Effective mass along ∇x from the ground state's density, in a hexagonal lattice with space group P6₃mc

In the infinite continuum, H = −∇² + (∇²√ρ)/√ρ has ground state √ρ, where

ρ = 1 + 0.2 C₁ − 0.2 C₂
C₁ = [sin x − sin y − sin(x − y)] cos z
C₂ = sin 2z

The coordinates are the phases of the reciprocal basis vectors, in which ∇² = ∂x² + ∂x∂y + ∂y² + 1.5∂z². For small k along ∇x the lowest band is φ|k|². Bound φ = m/m*, which is also a mean-field condensate's superfluid fraction at this density.

Bounds are rounded outwards (lower ones down, upper ones up). Percentages come from the printed numbers.

For periodic u, the state √ρ exp(iκ(x + u)) has energy κ²J, where J = ⟨ρ|∇(x + u)|²⟩ is a mean over the cell. The best u is exact to order κ², so φ = min J. Subdividing the cell proves 0.37 ≤ ρ ≤ 1.63, so φ ≥ 0.37. By Cauchy–Schwarz, any conserved current also gives a lower bound. A uniform one gives φ ≥ 1/⟨1/ρ⟩ ≥ 0.94. At fixed x, ρ averages to 1, so no u(x) improves on φ ≤ 1.

Any u has a residual r = ∇·ρ∇(x + u), and correcting it would lower J by exactly ⟨r (−∇·ρ∇)⁻¹ r⟩. Replacing ρ there by its extremes puts the minimum between J − R/0.37 and J − R/1.63, where R = ⟨r (−∇²)⁻¹ r⟩. These 16 waves are needed, with −∇²f = tf:

wave | t | mean square
f₁ = cos x cos z | 2.5 | 1/4
f₂ = cos y cos z + cos(x − y) cos z | 2.5 | 1/2
f₃ = sin x | 1 | 1/2
f₄ = sin y + sin(x − y) | 1 | 1
f₅ = cos x sin z | 2.5 | 1/4
f₆ = cos y sin z + cos(x − y) sin z | 2.5 | 1/2
f₇ = sin(2x − y) + sin(x + y) | 3 | 1
f₈ = sin 2x | 4 | 1/2
f₉ = sin 2y + sin(2x − 2y) | 4 | 1
f₁₀ = sin x cos 2z | 7 | 1/4
f₁₁ = sin y cos 2z + sin(x − y) cos 2z | 7 | 1/2
f₁₂ = sin(2x − y) cos 2z + sin(x + y) cos 2z | 9 | 1/2
f₁₃ = sin 2x cos 2z | 10 | 1/4
f₁₄ = sin 2y cos 2z + sin(2x − 2y) cos 2z | 10 | 1/2
f₁₅ = cos x sin 3z | 14.5 | 1/4
f₁₆ = cos y sin 3z + cos(x − y) sin 3z | 14.5 | 1/2

∇x·∇C₁ = f₁ − 0.5 f₂ and ∇x·∇C₂ = 0. So u = 0 has r = 0.2 f₁ − 0.1 f₂ and R = 0.2²×(1/4)/2.5 + 0.1²×(1/2)/2.5 ≈ 0.006000, giving 0.9837 ≤ φ ≤ 0.9964. Next vary u in f₁ and f₂.

−∇·(C₁∇f₁) = (1/8) f₄ − (3/8) f₇ + (1/2) f₈ + (7/8) f₁₁ − (9/8) f₁₂ + (5/4) f₁₃
−∇·(C₂∇f₁) = −(1/4) f₅ + (11/4) f₁₅
−∇·(C₁∇f₂) = −(1/4) f₃ + (1/8) f₄ + (3/8) f₇ − (1/2) f₉ − (7/4) f₁₀ + (7/8) f₁₁ + (9/8) f₁₂ − (5/4) f₁₄
−∇·(C₂∇f₂) = −(1/4) f₆ + (11/4) f₁₆

With coefficients c₁ and c₂, J = 1 − 0.1 c₁ + 0.1 c₂ + 0.625 c₁² + 1.25 c₂². Near its minimum, u = 0.08 f₁ − 0.04 f₂ has J ≈ 0.994000 and
r = −0.002 f₃ − 0.001 f₄ − 0.004 f₅ + 0.002 f₆ + 0.009 f₇ − 0.008 f₈ − 0.004 f₉ − 0.014 f₁₀ − 0.007 f₁₁ + 0.027 f₁₂ − 0.02 f₁₃ − 0.01 f₁₄ + 0.044 f₁₅ − 0.022 f₁₆.
Then R ≈ 0.000160 (its largest parts being 25% from f₁₂, 21% from f₁₅ and 17% from f₇), so 0.99356 ≤ φ ≤ 0.99391. The best u has the symmetry of ∇x·∇ρ, and all such waves up to a cutoff give:

symmetrized waves in u | J ≤ | φ ≥ | φ ≤ | width/(1 − φ) | time
8 with t ≤ 2.5 | 0.99400 | 0.99357 | 0.99390 | 5.3% | 2 ms
19 with t ≤ 5.5 | 0.99396 | 0.99363 | 0.99389 | 4.2% | 5 ms
44 with t ≤ 10.5 | 0.99389 | 0.99373 | 0.99385 | 1.9% | 1 ms
99 with t ≤ 19 | 0.9938283 | 0.9938172 | 0.9938258 | 0.14% | 6 ms
221 with t ≤ 34 | 0.9938245 | 0.9938222 | 0.9938240 | 0.029% | 8 ms
417 with t ≤ 52.5 | 0.99382366 | 0.99382339 | 0.99382360 | 0.0034% | 25 ms

So 1.00621478 ≤ m*/m ≤ 1.00621500. Second order in ρ − 1 gives 1 − 0.006000, which is provably too high, by about 2.9% of 1 − φ. Along ∇z, φ lies in [0.95994, 0.95995], so that direction is heavier.

Changing the modulation gives:

ρ | second order | certified φ
1 + 0.1 C₁ − 0.1 C₂ | 0.99850 | [0.99848, 0.99849]
1 − 0.2 C₂ | 1 | 1
1 + 0.2 C₁ | 0.99400 | [0.99388, 0.99389]